Anharmonic zero-point energy of FCdCl

In dimensionless normal coordinates q ∈ ℝ⁴, without rotational and Coriolis terms, model FCdCl by H = Σωᵢ(pᵢ² + qᵢ²)/2 + V₃ + V₄ + 0.04Σqᵢ⁶, with pᵢ = −i∂ᵢ. In cm⁻¹, ω₁ = 591 (Cd–F stretch), ω₂ = 363 (Cd–Cl stretch), ω₃ = 110 (bend) and ω₄ = 110 (bend), and

V₃ = −28q₁³ − 18q₁²q₂ + 8.6q₁q₂² + 28(q₁q₃² + q₁q₄²) − 14q₂³ + 7.4(q₂q₃² + q₂q₄²),
V₄ = 1.9(q₁⁴ + q₃²q₄²) + 0.72q₁²q₂² − 6.2(q₁²q₃² + q₁²q₄²) + 0.77q₂⁴ − 0.93(q₂²q₃² + q₂²q₄²) + 0.96(q₃⁴ + q₄⁴).

These are the leading terms, rounded, of a fit to B3LYP/def2-TZVPP gradients, and the sextic wall is added by hand. Bound the lowest eigenvalue E. All claims are about this model, not about experiment.

Bounds, including any figure marked "at least", are rounded outwards (lower ones down, upper ones up), and the threshold for t is rounded up. Widths and percentages come from the printed numbers.

The wall is needed. Without it, the potential along q = t(1, 0, 1, 0) is 350.5t² − 3.34t⁴, negative beyond t = 10.3, so a wave packet moved out there has arbitrarily low energy.

The harmonic ground state has energy 587, plus ¾(1.9 + 0.77 + 1.92) + ¼(0.72 − 12.4 − 1.86 + 1.9) = 0.5325 from V₄ and 0.3 from the wall. So E ≤ 587.8325. At second order, V₃'s mean slopes lower this by 9.7²/1182 + 22.6²/726 = 0.78313, and its three-quantum states by 1.06341 (0.33164 from q₁³). The result, 585.98596, is no bound.

For polynomials Wᵢ(q), ‖(∂ᵢ + Wᵢ)ψ‖² ≥ 0 says that pᵢ² ≥ ∂ᵢWᵢ − Wᵢ². So E ≥ L if the potential plus Σωᵢ(∂ᵢWᵢ − Wᵢ²)/2 − L is a sum of squares. A semidefinite program finds W and Gram matrices of sizes 16, 8, 8 and 3, which are then made exact and checked. The slack is the distance from L to the best upper bound, 585.980, relative to the 1.85 by which the harmonic state lies above that.

terms in Wᵢ | coefficients | L | slack | time
linear | 8 | 375.4 | 11400% | 200 ms
linear, and qᵢ², qᵢ³ | 14 | 534.7 | 2770% | 100 ms
any quadratic (without qᵢ³) | 22 | 518.9 | 3630% | 200 ms
cubic in qᵢ and one other mode | 42 | 585.75 | 12% | 100 ms
any cubic | 48 | 585.76 | 12% | 100 ms

Ritz's method gives E ≤ 587.05 with up to 2 quanta (15 states), 585.985 with up to 4 quanta (70 states), 585.981 with up to 6 quanta (210 states) and 585.980 with up to 14 quanta (3060 states).

The last certificate's largest terms are

W₁ ≈ 0.9977q₁ − 0.0472q₁² + 0.033q₃² + 0.033q₄² − 0.029
W₂ ≈ 1.002q₂ − 0.0504 − 0.0384q₂² + 0.0128q₃² + 0.0128q₄²
W₃ ≈ 0.9986q₃ + 0.0784q₁q₃ + 0.0239q₂q₃ − 0.0202q₁²q₃ + 0.0063q₃³
W₄ ≈ 0.9986q₄ + 0.0784q₁q₄ + 0.0239q₂q₄ − 0.0202q₁²q₄ + 0.0063q₄³

To first order, −28q₁³ calls for 3·(−28)/1773 = −0.047 as the coefficient of q₁² in W₁; the optimum has −0.047. The dual program is a relaxation: it minimizes the energy over moments of q that obey just these inequalities. The next table gives the fall in L when one Wᵢ alone is kept linear, and uncertified moments for linear W / cubic W / the best Ritz state.

mode | loss | ⟨q⟩ | ⟨q²⟩ | ⟨q⁴⟩
1 (591) | 84 | −0.112 / 0.016 / 0.016 | 0.912 / 0.507 / 0.506 | 28.45 / 0.76 / 0.77
2 (363) | 17 | 0.023 / 0.062 / 0.062 | 0.567 / 0.507 / 0.506 | 13.42 / 0.76 / 0.77
3 (110) | 0.24 | 0 | 1.123 / 0.500 / 0.499 | 42.61 / 0.77 / 0.74
4 (110) | 0.24 | 0 | 1.123 / 0.500 / 0.499 | 42.61 / 0.77 / 0.74

Of the first row's slack, the second row (one-mode terms) removes 76%, and the fourth (those and pairs of modes) 99.89%. For this model of FCdCl, 585.76 ≤ E ≤ 585.980, a width of 0.038% of E. The harmonic value 587 is too high by at least 1.0, and the second-order one is too high by at least 0.0059. With the wall raised from 0.04, the same methods give [586.16, 586.59] (width 0.43) at 0.12 and [587.4, 588.6] (width 1.2) at 0.4.

Gaps and ratios use the printed bounds unless stated. Intermediate decimals and uncertified values are each rounded from full precision. The final lower bound is the row 'any cubic', and needs its whole certificate, not just the terms printed.